The 5fφ level of LiH³⁺ at R = 15 bohr

An electron in ℝ³ has H = −½Δ − 3/r_A − 1/r_B in atomic units, with A and B fixed 15 apart. In ξ = (r_A+r_B)/15 and η = (r_B−r_A)/15, 5fφ has axial angular momentum m = 3, one node in ξ and no node in η. We enclose the 5fφ eigenvalue E.

Bounds are rounded outwards (lower ones down, upper ones up). Gaps and percentages come from the printed numbers, unless stated otherwise.

At R = 0 the level is the 5f state of charge 4, at −8/25. At large R, 5fφ becomes A's n = 5 parabolic state with n₁ = 1, n₂ = 0, at −9/50.

With E = −(2/225)p², 2r_Ar_B(H−E) splits into
X = −∂(ξ²−1)∂ + 9/(ξ²−1) + p²(ξ²−1) − 60ξ on ξ > 1 and Y = −∂(1−η²)∂ + 9/(1−η²) + p²(1−η²) − 30η on |η| < 1.
Let α be X's second eigenvalue, and β Y's lowest. Both grow with p, and they cancel at the p of 5fφ. So any p and λ with α ≥ λ ≥ −β prove E ≥ −(2/225)p², and the reverse inequalities prove the reverse.

For a lower bound take p = 5.18 and λ = −18.5, and put ν = 60/2p = 1500/259 and x = 10.36(ξ−1). Expand in Laguerre functions, f = x^(3/2) e^(−x/2) Σ cₖLₖ⁽³⁾(x), whose squared norms go as the binomials C(k+3,3). X is the diagonal 20.72(k+2) − ν(ν−1) − 60, plus D†D with D = x d/dx + x/2 − 1241/259, minus 46.62/(x+20.72). D†D is a sum of squares that link neighbouring k. The last term is −9/4 plus more squares, since f²x/(x+20.72) is the minimum of (f−d)² + xd²/20.72 over a second series d with coefficients dₖ. Dropping the squares that reach k ≥ 3 can only lower X + 18.5. It leaves a diagonal tail ≥ 32.0 and this form, exact in the proof and rounded here:
−30.06c₀² − 37.36c₁² + 113.8c₂² + (3.292c₀ + 4c₁)² + 4(2.292c₁ + 5c₂)² + 2.25(c₀ − d₀)² + 9(c₁ − d₁)² + 22.5(c₂ − d₂)² + 0.4344(d₀ − d₁)² + 2.172(d₁ − d₂)².
Gaussian elimination, here and below on the exact form, gives the pivots 2.68 (d₀), −18.9 (c₀), 11.5 (d₁), 10.4 (c₁), 24.0 (d₂), 25.4 (c₂). Each negative one counts an eigenvalue under λ, and with one negative pivot, α ≥ −18.5.

On series Σ (2l+1)uₗPₗ⁽³⁾(η) of associated Legendre functions, Y − 18.5 has the form Σ C(l+3,6)[(2l+1)(l²+l−48.5)uₗ² + 30(l+4)(uₗ−uₗ₊₁)² + 26.8324(l+4)(l+5)(uₗ−uₗ₊₂)²/(2l+3)]. Dropping the squares that reach l ≥ 9 leaves a tail ≥ 41.5 and this symmetric 6×6 band matrix:
l | diagonal | to l+1 | to l+2 | pivot
3 | 121.5 | −210 | −167.0 | 121
4 | 1324 | −1680 | −1229 | 961
5 | 8910 | −7560 | −5201 | 4647
6 | 43420 | −25200 | −16529 | 19987
7 | 123326 | −69300 | – | 50918
8 | 270398 | – | – | 62415
With no negative pivot, β ≥ 18.5 and E ≥ −(2/225)(5.18)² ≥ −0.2386.

For an upper bound keep every square, but set the coefficients with k ≥ 3 or l ≥ 9 to zero, which can only raise α and β. At p = 5.1, λ = −19.5 and ν = 100/17, X + 19.5 gives
−30.67c₀² − 41.08c₁² + 101.3c₂² + (3.382c₀ + 4c₁)² + 4(2.382c₁ + 5c₂)² + 10(1.382c₂)² + 2.25(c₀ − d₀)² + 9(c₁ − d₁)² + 22.5(c₂ − d₂)² + 0.4412(d₀ − d₁)² + 2.206(d₁ − d₂)² + 6.618d₂²,
with pivots 2.69 (d₀), −18.9 (c₀), 11.6 (d₁), 8.92 (c₁), 30.6 (d₂), −17.3 (c₂), so α < −19.5. Y − 19.5 gives Σ C(l+3,6)[(2l+1)(l²+l−49.5)uₗ² + 30(l+4)(uₗ−uₗ₊₁)² + 26.01(l+4)(l+5)(uₗ−uₗ₊₂)²/(2l+3)], which is about −49959 at (u₃, u₄, u₅, u₆, u₇, u₈) = (100, 44, 16, 5, 1, 0). So β < 19.5 and E < −0.2312.

Keeping N Laguerre and L Legendre terms, and tuning p, gives these bounds on E. The spreads are the distances between the two bounds on α, and on β, at the true p.
N | L | α spread | β spread | lower | upper | gap/(−E) | time
0 | 0 | – | – | −0.520 | none | – | 6 ms
3 | 2 | 0.2 | 38 | −0.421 | −0.208 | 91% | 8 ms
3 | 4 | 0.2 | 14 | −0.301 | −0.229 | 31% | 7 ms
3 | 6 | 0.2 | 0.7 | −0.2366 | −0.2331 | 1.5% | 10 ms
4 | 8 | 0.0002 | 0.008 | −0.233505 | −0.233473 | 0.014% | 10 ms
4 | 10 | 0.0002 | 5×10⁻⁵ | −0.23347594 | −0.23347521 | 0.00031% | 9 ms
5 | 12 | 3×10⁻⁷ | 1×10⁻⁷ | −0.2334753940 | −0.2334753925 | 6.4×10⁻⁷% | 9 ms
The first row, with no squares, solves 12p + 30/p − 900/p² = 80.25. With long cuts but one whole group of squares omitted, the bound is −0.324 without p²(1−η²) (39% too low), −0.287 without 30(1−η) (23% too low), −0.265 without D†D (14% too low) and −0.2353 without the differences of the dₖ (0.78% too low).

Uncertified, the eigenfunctions of X and Y for 5fφ have ⟨ξ⟩ = 1.643, ⟨ξ²⟩ = 2.894, ⟨η⟩ = 0.637 and ⟨η²⟩ = 0.438. So ⟨1/r_A⟩ = (2/15)(1.643 + 0.637)/(2.894 − 0.438) = 0.124, ⟨1/r_B⟩ = (2/15)(1.643 − 0.637)/(2.894 − 0.438) = 0.0546. Their unrounded values give ⟨−½Δ⟩ = 0.193 and, by the virial theorem, dE/dR = 0.0027.

Changing B's charge at R = 15, cuts that reach a gap of 0.01% before rounding give:
Z_B | p | N | L | E
0 | 4.5 | 4 | 9 | [−0.18001, −0.17999]
0.25 | 4.7 | 4 | 9 | [−0.19317, −0.19316]
0.5 | 4.8 | 4 | 9 | [−0.20647, −0.20645]
0.75 | 5.0 | 4 | 9 | [−0.21990, −0.21989]
1 | 5.1 | 4 | 9 | [−0.23348, −0.23347]
1.25 | 5.3 | 4 | 9 | [−0.24721, −0.24719]
1.5 | 5.4 | 4 | 9 | [−0.26109, −0.26107]